Boundary terms in a cluster bound for the spinless t–V model on the cross-linked ladder at n = 3/4

Spinless fermions move on an infinite one-dimensional lattice with sites A and B in each cell. Each cell's bonds, with the far end's cell offset in brackets, are of three types:
  α (legs): A–A(1), B–B(1), with t = 1, V = −1
  β (rungs): A–B, with t = 0.5, V = −0.5
  γ (diagonals): A–B(1), B–A(1), with t = −0.5, V = −0.5
Each site has five bonds.

  H = Σ_bonds [−t T_ij + V n_i n_j],

with T_ij = c†_i c_j + h.c. and n_i = c†_i c_i. There are n = 3/4 fermions per site, or 3/2 per cell, and e is the ground-state energy per site.

Take the cluster A0 B0 A1 B1 A2 B2 A3, with sites numbered 1 to 7 in that order. Sites are named by position, so B1 is site B of cell 1. Which equalities between the means of equivalent operators raise its lower bound on e most, starting from equal weights?

Bounds are rounded outwards (lower ones down, upper ones up). Gaps and percentages come from the printed numbers.

Averaging a ground state over the lattice's symmetries keeps its energy and gives equivalent terms equal means. All sites are equivalent. So if a cluster operator h has the same total coefficient, for each type of term, as one cell of H − μ Σ n_i, then 2e − 1.5μ = ⟨h⟩, which is at least the lowest level λ of h over all sectors of particle number. Each bound has its own best μ, and a cluster's means refer to a mixture of the lowest states of h with the right density. The cluster has the bonds α 13 24 35 46 57, β 12 34 56, γ 14 23 36 45 67. Equal weights give
  h = −0.4(T_13 + T_24 + T_35 + T_46 + T_57) − (1/6)(T_12 + T_34 + T_56) + 0.2(T_14 + T_23 + T_36 + T_45 + T_67) − 0.4(n_1 n_3 + n_2 n_4 + n_3 n_5 + n_4 n_6 + n_5 n_7) − (1/6)(n_1 n_2 + n_3 n_4 + n_5 n_6) − 0.2(n_1 n_4 + n_2 n_3 + n_3 n_6 + n_4 n_5 + n_6 n_7) − μ[(2/7)(n_1 + n_2 + n_3 + n_4 + n_5 + n_6 + n_7)],
and e ≥ −1.6290 at μ ≈ −1.13. The largest sector has 35 states. Some of the means that should agree are (uncertified)
  T_13 0.367, T_24 0.377, T_35 0.263, T_46 0.274, T_57 0.565;
  n_1 n_3 0.584, n_2 n_4 0.578, n_3 n_5 0.630, n_4 n_6 0.661, n_5 n_7 0.328;
  T_12 0.517, T_34 0.346, T_56 0.395;
  n_1 n_2 0.483, n_3 n_4 0.654, n_5 n_6 0.597;
  T_14 −0.377, T_23 −0.367, T_36 −0.283, T_45 −0.251, T_67 −0.444;
  n_1 n_4 0.579, n_2 n_3 0.578, n_3 n_6 0.658, n_4 n_5 0.627, n_6 n_7 0.378;
  n_1 0.743, n_2 0.740, n_3 0.827, n_4 0.826, n_5 0.776, n_6 0.819, n_7 0.519.

Upper bounds come from trial states. Uncorrelated sites, filled at random, have energy −63/64. A Hartree–Fock state with about equal densities on all sites gives e ≤ −1.5332. Matrix-product states of bond dimension 16 and 100 give e ≤ −1.5366 and −1.5367. A gap is the distance from a lower bound to −1.5367, relative to the energy −63/64 + 1.5367 ≈ 0.5523 gained over the uncorrelated sites.

If operators F and G are equivalent in the lattice, a multiple of F − G may be added to h, and the best one forces ⟨F⟩ = ⟨G⟩. For the five types of operator whose means disagree most, among simple ones on up to three orbitals, imposing just the most violated relation gives
  n_4 n_6 − n_5 n_7, with mean 0.333: e ≥ −1.6133;
  n_4 T_57 − n_7 T_46, with mean 0.317: e ≥ −1.6109;
  n_3 T_57 − n_7 T_35, with mean 0.312: e ≥ −1.6032;
  n_3 n_4 n_6 − n_5 n_6 n_7, with mean 0.312: e ≥ −1.6013;
  n_3 − n_7, with mean 0.308: e ≥ −1.6053.
Each step below makes such trials and keeps the best, reoptimizing all coefficients. An arrow is a translation, and ~ another symmetry.
step | F | G | their sites | ⟨F⟩, ⟨G⟩ before | both after | lower bound | its rise as a share of the starting gap
1 | n_3 n_4 n_6 | n_5 n_6 n_7 | A1 B1 B2 ~ A2 B2 A3 | 0.501, 0.189 | 0.338 | −1.6013 | 30%
2 | n_3 T_12 | n_7 T_56 | A1 A0 B0 → A3 A2 B2 | 0.494, 0.343 | 0.390 | −1.5947 | 7.2%
3 | n_3 T_45 | n_5 T_67 | A1 B1 A2 → A2 B2 A3 | −0.265, −0.425 | −0.335 | −1.5892 | 6.0%
4 | n_6 T_57 | n_2 T_13 | B2 A2 A3 → B0 A0 A1 | 0.391, 0.299 | 0.367 | −1.5877 | 1.6%
5 | n_3 n_5 | n_1 n_3 | A1 A2 → A0 A1 | 0.575, 0.495 | 0.551 | −1.5856 | 2.3%
6 | n_1 | n_7 | A0 → A3 | 0.765, 0.701 | 0.745 | −1.5848 | 0.9%
7 | n_4 T_57 | n_5 T_24 | B1 A2 A3 ~ A2 B0 B1 | 0.308, 0.264 | 0.291 | −1.5844 | 0.4%
8 | n_3 T_27 | n_6 T_27 | A1 B0 A3 ~ B2 B0 A3 | 0.223, 0.195 | 0.227 | −1.5838 | 0.7%
9 | n_4 | n_2 | B1 → B0 | 0.764, 0.726 | 0.753 | −1.5834 | 0.4%
10 | n_1 T_36 | n_4 T_67 | A0 A1 B2 ~ B1 B2 A3 | −0.231, −0.257 | −0.247 | −1.5833 | 0.1%
11 | n_7 T_45 | n_6 T_14 | A3 B1 A2 ~ B2 A0 B1 | −0.238, −0.262 | −0.246 | −1.5831 | 0.2%
12 | n_6 T_25 | n_5 T_16 | B2 B0 A2 ~ A2 A0 B2 | 0.053, 0.030 | 0.044 | −1.5829 | 0.2%
13 | n_3 | n_7 | A1 → A3 | 0.760, 0.744 | 0.748 | −1.5823 | 0.7%
14 | n_4 n_6 n_7 | n_2 n_4 n_5 | B1 B2 A3 → B0 B1 A2 | 0.390, 0.370 | 0.381 | −1.5819 | 0.4%
15 | n_6 T_12 | n_7 T_34 | B2 A0 B0 ~ A3 A1 B1 | 0.364, 0.347 | 0.363 | −1.5817 | 0.2%

At step 5 the largest mismatch, 0.091 between T_15 and T_26, would have gained 0.0005, against 0.0021 for the one kept. Steps 1, 2, 3, 4, 7, 8, 10, 11, 12, 14 and 15 bring in operators that h did not contain. Rounded to three decimals, which removes step 2, the final certificate, at μ = −1.985, adds to h
  −0.061(n_3 n_4 n_6 − n_5 n_6 n_7) + 0.136(n_3 T_45 − n_5 T_67) + 0.054(n_6 T_57 − n_2 T_13) + 0.075(n_3 n_5 − n_1 n_3) − 0.01(n_1 − n_7) + 0.145(n_4 T_57 − n_5 T_24) + 0.052(n_3 T_27 − n_6 T_27) + 0.112(n_4 − n_2) + 0.063(n_1 T_36 − n_4 T_67) + 0.062(n_7 T_45 − n_6 T_14) + 0.048(n_6 T_25 − n_5 T_16) + 0.272(n_3 − n_7) + 0.078(n_4 n_6 n_7 − n_2 n_4 n_5) + 0.051(n_6 T_12 − n_7 T_34).
With 0, 1, 2, … fermions the lowest levels are about 0.00, −0.185, −0.186, −0.163, −0.186, −0.186, −0.186, 0.47. The proved minimum gives e ≥ [−0.1864 − 1.985 × 1.5]/2 ≥ −1.5820. A separate certificate, not shown, has less rounded coefficients, and its own minimum over all particle numbers gives −1.5817.

Optimizing the weights of H's terms imposes 26 relations and gives −1.5813. Whole families add to that:
family | more relations | lower bound | share of that gap closed
+ n_k n_i n_j | 25 | −1.5812 | 0.2%
+ the families on up to two orbitals together | 8 | −1.5813 | 0%
+ the families on up to three orbitals together | 110 | −1.5805 | 1.8%
The single family's largest mismatch at the optimized weights is n_1 n_2 n_6 0.378 against n_1 n_2 n_5 0.374.
The families n_i n_j and T_ij, with eight relations in all, gain next to nothing alone and have no row. The last row includes 77 relations from families that were not tried alone. The last row took 3 s from a warm start, and the 15 chosen relations reach 98% of its gain over their starting point.

The gap 0.0438 of the best bound splits among the terms of H by the difference of their uncertified means:
term | coefficient per site | mean in the bound | in the best trial state | part of the gap
T_ij on α bonds | −1 | 0.3510 | 0.3164 | 0.035
n_i n_j on α bonds | −1 | 0.5400 | 0.5453 | −0.005
T_ij on β bonds | −0.25 | 0.4768 | 0.4967 | −0.005
n_i n_j on β bonds | −0.25 | 0.5080 | 0.5002 | 0.002
T_ij on γ bonds | 0.5 | −0.3501 | −0.3155 | 0.017
n_i n_j on γ bonds | −0.5 | 0.5366 | 0.5360 | 0.0003

Result: −1.5805 ≤ e ≤ −1.5367, a gap of 7.9%. The lower bound comes from adding the families on up to three orbitals together, by a separate certificate that is not shown.